Ranking seven arrangements of Be₂Li⁹⁺ at R = 0.8 bohr

Two electrons move in the continuum around fixed charges Z = 4, 4 and 3. In atomic units Ĥ is the sum of h = −∇²/2 − ΣZ/r for each electron and the Coulomb energies among the electrons and among the centres. With R = 0.8, the shapes are:
(a) Be(1), Li and Be(2) lie on a line in that order, with spacing R (D∞h)
(b) Be(1), Be(2) and Li lie on a line in that order, with spacing R (C∞v)
(c) Be(1) and Be(2) are each a distance R from Li, at an angle of 90° (C2v, in the yz plane)
(d) Be(1) and Li are each a distance R from Be(2), at an angle of 90° (Cs)
(e) Be(1) and Be(2) are each a distance R from Li, at an angle of 120° (C2v, in the yz plane)
(f) Be(1) and Li are each a distance R from Be(2), at an angle of 120° (Cs)
(g) Be(1), Be(2) and Li form an equilateral triangle of side R (C2v, in the yz plane)
How are their lowest singlets and triplets ordered?

Bounds are rounded outwards (lower ones down, upper ones up). Widths come from the printed bounds.

Each shape's own Coulomb energy, and certified bounds on its lowest one-electron levels, are:

shape | centres' energy | lower bounds on the levels of h
(a) | 2·12/0.8 + 16/1.6 = 40 | 1σg −15.543, 1σu −14.241, 2σg −11.496
(b) | 12/0.8 + 16/0.8 + 12/1.6 = 42.5 | 1σ −17.158, 2σ −14.099, 3σ −10.958
(c) | 2·12/0.8 + 16/1.1314 ≈ 44.142 | 1a₁ −16.701, 1b₂ −14.734, 2a₁ −12.059
(d) | 12/0.8 + 16/0.8 + 12/1.131 ≈ 45.61 | 1a′ −17.656, 2a′ −14.437, 3a′ −12.089
(e) | 2·12/0.8 + 16/1.3856 ≈ 41.547 | 1a₁ −15.980, 1b₂ −14.489, 2a₁ −11.690
(f) | 12/0.8 + 16/0.8 + 12/1.386 ≈ 43.66 | 1a′ −17.354, 2a′ −14.252, 3a′ −11.435
(g) | 2·12/0.8 + 16/0.8 = 50 | 1a₁ −18.432, 1b₂ −14.922, 2a₁ −12.852

The electrons' repulsion is positive, so filling those levels gives a lower bound, called bare. Bazley's bound restores part of the repulsion, by the Cauchy–Schwarz inequality 1/r₁₂ ≥ (Q r₁₂ Q)⁻¹ on a set Q of orbital pairs. Correlated Gaussians give the upper bound. If that lies below Bazley's bound ρ on the next level of the same symmetry (or a later one, if several are treated together), their residual, weighted by the inverse kinetic energy, gives a third lower bound (Temple and Lehmann). The lowest singlet has no node and so is totally symmetric, while for other spins the lower bounds are taken over every symmetry and Gaussians are tried in the likeliest. The leading configurations' weights are uncertified. Energies below include the centres' own, unrounded. Each enclosure's width is divided by the difference between the table's highest and lowest upper bounds, and braces group overlapping enclosures.

singlet | lowest found | bare | Bazley | best enclosure | width
(a) | ¹Σg⁺ (1σg)² 94% | 8.914 | 10.294 | [10.3580431, 10.3581311] | 0.0018%
(b) | ¹Σ⁺ (1σ)² 97% | 8.184 | 10.101 | [10.227471, 10.227796] | 0.0067%
(c) | ¹A₁ (1a₁)² 97% | 10.740 | 12.292 | [12.3612651, 12.3613654] | 0.0021%
(d) | ¹A′ (1a′)² 98% | 10.294 | 12.140 | [12.253604, 12.254209] | 0.012%
(e) | ¹A₁ (1a₁)² 95% | 9.587 | 11.031 | [11.120260, 11.120400] | 0.0029%
(f) | ¹A′ (1a′)² 97% | 8.952 | 10.837 | [10.980810, 10.981314] | 0.010%
(g) | ¹A₁ (1a₁)² 98% | 13.136 | 14.956 | [15.0839610, 15.0840339] | 0.0015%

So (b) < (a) < (f) < (e) < (d) < (c) < (g), with (b) the lowest of these by at least 0.1302471. Of 21 comparisons with the upper bounds, the bare bounds settle 9, Bazley's 21 and the best 21. Without the centres' energy the order is (g) < (d) < (f) < (b) < (c) < (e) < (a).

triplet | lowest found | bare | Bazley | best enclosure | width
(a) | ³Σu⁺ 1σg 1σu over 99% | 10.216 | 11.066 | [11.0848392, 11.0848631] | 0.00035%
(b) | ³Σ⁺ 1σ 2σ over 99% | 11.243 | 12.388 | [12.410048, 12.410293] | 0.0036%
(c) | ³B₂ 1a₁ 1b₂ over 99% | 12.707 | 13.732 | [13.7563905, 13.7564317] | 0.00060%
(d) | ³A′ 1a′ 2a′ over 99% | 13.513 | 14.712 | [14.738175, 14.738773] | 0.0087%
(e) | ³B₂ 1a₁ 1b₂ over 99% | 11.078 | 11.994 | [12.0524246, 12.0524660] | 0.00060%
(f) | ³A′ 1a′ 2a′ over 99% | 12.054 | 13.220 | [13.269995, 13.270525] | 0.0077%
(g) | ³B₂ 1a₁ 1b₂ over 99% | 16.646 | 17.899 | [17.9575859, 17.9576345] | 0.00071%

So (a) < (e) < (b) < (f) < (c) < (d) < (g), with (a) the lowest of these by at least 0.9675615. Of 21 comparisons with the upper bounds, the bare bounds settle 16, Bazley's 21 and the best 21. Without the centres' energy the order is (g) < (d) < (f) < (c) < (b) < (e) < (a).